The best shape of cluster for the ionic Hubbard model on the square lattice of columnar dimers at n = 1

Spin-½ electrons move on an infinite two-dimensional lattice with sites A, B, C and D in each cell. Each cell's bonds, with the far end's cell offset in brackets, are of three types:
  α (dimers): A–B, C–D, with t = 1
  β (between dimers): A–C, B–D, C–A(0,1), D–B(0,1), with t = 0.3
  γ (between dimers): B–A(1,0), D–C(1,0), with t = 0.3
Each site has four bonds.

  H = −Σ_bonds t T_ij + Σ_sites [(U/2) q_i² + ε q_i],

with T_ij = Σ_σ (c†_iσ c_jσ + h.c.) and q_i = n_i − 1. Here U = 5; ε = 1 on A and D; ε = −1 on B and C. There is n = 1 electron per site, and e is the ground-state energy per site.

Which of these clusters of five sites gives the highest lower bound on e? Sites are named by position, so B10 is site B of cell (1,0).
  (a) B00 D00 C10 D10 C20
  (b) D00 A10 B10 C10 A20
  (c) A00 B00 C00 A10 C10
  (d) B00 C00 D00 B01 C10
  (e) A00 B00 C00 A10 B10
  (f) A00 B00 D00 A10 B10
  (g) B00 C00 D00 A10 C10
  (h) A00 B00 C00 D00 A10
  (i) A00 B00 C00 D00 C10

Bounds are rounded outwards (lower ones down, upper ones up). Gaps come from the printed numbers.

Averaging a ground state over the lattice's symmetries keeps its energy and gives equivalent terms equal means. The equivalent sites are A ~ D and B ~ C. So if a cluster operator h has the same total coefficient, for each type of term, as one cell of H − μ Σ q_i, then 4e = ⟨h⟩, which is at least the lowest level λ of h over all sectors of particle number and Sᶻ. Each bound has its own best μ, and a cluster's means refer to a mixture of the lowest states of h with the right density. A cell has two α bonds, four β bonds and two γ bonds, so with the sites numbered as listed, equal weights are:
cluster | bonds | shape | weight of a bond (α, β, γ) | of a site (A, B)
(a) | α 34, β 12, γ 23 45 | path | 2, 4, 1 | 1, 2/3
(b) | α 23, β 24, γ 14 35 | path | 2, 4, 1 | 2/3, 1
(c) | α 12, β 13 45, γ 24 | path | 2, 2, 2 | 1, 2/3
(d) | α 23, β 13 34, γ 35 | star | 2, 2, 2 | 2, 1/2
(e) | α 12 45, β 13, γ 24 | path | 1, 4, 2 | 1, 2/3
(f) | α 12 45, β 23, γ 24 | tree | 1, 4, 2 | 2/3, 1
(g) | α 23, β 13 45, γ 14 35 | 4-ring, one dangling site | 2, 2, 1 | 1, 2/3
(h) | α 12 34, β 13 24, γ 25 | 4-ring, one dangling site | 1, 2, 2 | 2/3, 1
(i) | α 12 34, β 13 24, γ 45 | 4-ring, one dangling site | 1, 2, 2 | 1, 2/3

Upper bounds come from trial states. Uncorrelated sites, filled at random so as to minimize just the on-site terms, have energy 0. A Hartree–Fock state (local spins up to 0.43, hardly any net spin) gives e ≤ −0.2789. Separate strips holding 7/8 of the bonds, in matrix-product states of bond dimension 120, give e ≤ −0.4085. A gap is the distance from a lower bound to −0.4085, relative to the energy 0.4085 gained over the uncorrelated sites.

Each bound is at its best μ. N lists the particle numbers in one optimal mixture, with uncertified probabilities.
cluster | equal weights | optimized weights | gap | N | seconds
(a) | −0.9169 | −0.8524 | 109% | 4 (0.05), 5 (0.77), 6 (0.18) | 0.2
(b) | −0.7362 | −0.5686 | 39% | 4 (0.12), 5 (0.88) | 0.2
(c) | −0.7511 | −0.5718 | 40% | 5 (0.88), 6 (0.12) | 0.2
(d) | −0.5523 | −0.4705 | 15% | 4 (0.020), 5 (0.710), 6 (0.208), 7 (0.058), others (0.004) | 0.3
(e) | −0.6259 | −0.5601 | 37% | 5 (0.89), 6 (0.11) | 0.2
(f) | −0.6189 | −0.5259 | 29% | 4 (0.09), 5 (0.91) | 0.2
(g) | −0.7434 | −0.5275 | 29% | 4 (0.065), 5 (0.776), 6 (0.159) | 0.3
(h) | −0.4811 | −0.4478 | 9.6% | 4 (0.09), 5 (0.91) | 0.2
(i) | −0.4811 | −0.4478 | 9.6% | 5 (0.91), 6 (0.09) | 0.2

Clusters (h) and (i) tie for best either way. Reweighting helps (g) most, by 0.2159.

The weights of (a), at μ = −0.32, round to
  h = −2 T_34 − 1.2 T_12 − 0.4 T_23 − 0.2 T_45 + 2.69 q_2² + 2.31 q_4² + 1.04 q_1² + 3.96 q_3² + 1.53 q_2 + 1.11 q_4 + 0.03 q_1 − 1.39 q_3.
With 0, 1, 2, … electrons the lowest levels are about 8.72, 2.53, −0.15, −2.28, −3.409, −3.409, −3.409, −1.49, 1.51, 6.12, 11.28. The proved minimum gives e ≥ −3.4093/4 ≥ −0.8524.

For (h), at μ = −0.3, h is the sum over rows of the coefficient times the average of the operators.
operators | equal share | mean at equal shares (uncertified) | optimized coefficient, rounded
T_ij on α bonds, total −2:
  T_12 | 1/2 | 1.24 | −1.6
  T_34 | 1/2 | 1.34 | −0.4
T_ij on β bonds, total −1.2:
  T_13 | 1/2 | 0.23 | −0.54
  T_24 | 1/2 | 0.20 | −0.66
q_i² on A and D, total 5:
  q_1² | 1/3 | 0.18 | 3.77
  q_4² | 1/3 | 0.17 | 1.17
  q_5² | 1/3 | 0.08 | 0.06
q_i² on B and C, total 5:
  q_2² | 1/2 | 0.18 | 4.47
  q_3² | 1/2 | 0.16 | 0.53
q_i on A and D, total 2.6:
  q_1 | 1/3 | −0.10 | 1.77
  q_4 | 1/3 | −0.09 | 0.75
  q_5 | 1/3 | −0.05 | 0.08
q_i on B and C, total −1.4:
  q_2 | 1/2 | 0.08 | −1.4
  q_3 | 1/2 | 0.08 | 0
The terms that leave no choice add −0.6 T_25.
The levels are about 8.80, 2.23, −0.68, −1.41, −1.791, −1.791, −1.63, −0.91, 0.96, 4.80, 11.20. The proved minimum gives e ≥ −1.7910/4 ≥ −0.4478. Equal weights let ⟨T_34⟩ exceed ⟨T_12⟩ by 0.10, and the optimum brings both to about 1.21.

The gap 0.0393 of (h) splits among the terms of H by the difference of their uncertified means:
term | coefficient per site | mean in the bound | in the best trial state | part of the gap
T_ij on α bonds | −0.5 | 1.2122 | 1.3181 | −0.053
T_ij on β bonds | −0.3 | 0.2442 | 0.0442 | 0.060
T_ij on γ bonds | −0.15 | 0.5125 | 0.1305 | 0.057
q_i² on A and D | 1.25 | 0.1521 | 0.1496 | −0.003
q_i² on B and C | 1.25 | 0.1669 | 0.1496 | −0.022
q_i on A and D | 0.5 | −0.0902 | −0.0906 | −0.0002
q_i on B and C | −0.5 | 0.0902 | 0.0906 | −0.0002

Two shapes can share H, each adding its own λ. Pairing (h) with (i) gives −0.4442 and with (d) −0.4466, and pairing it with (a), (b), (c), (e), (f) or (g) gains nothing at this precision.

Result: −0.4442 ≤ e ≤ −0.4085, a gap of 8.7%. The lower bound comes from pairing (h) with (i), by a separate certificate that is not shown. The best mean-field energy found, −0.2789, is too high by 0.1296 to 0.1653.

With U set to zero, the optimized bounds become (a) −1.9033, (b) −1.6579, (c) −1.6579, (d) −1.5067, (e) −1.6444, (f) −1.5653, (g) −1.5653, (h) −1.5212 and (i) −1.5212, so now (d) is best.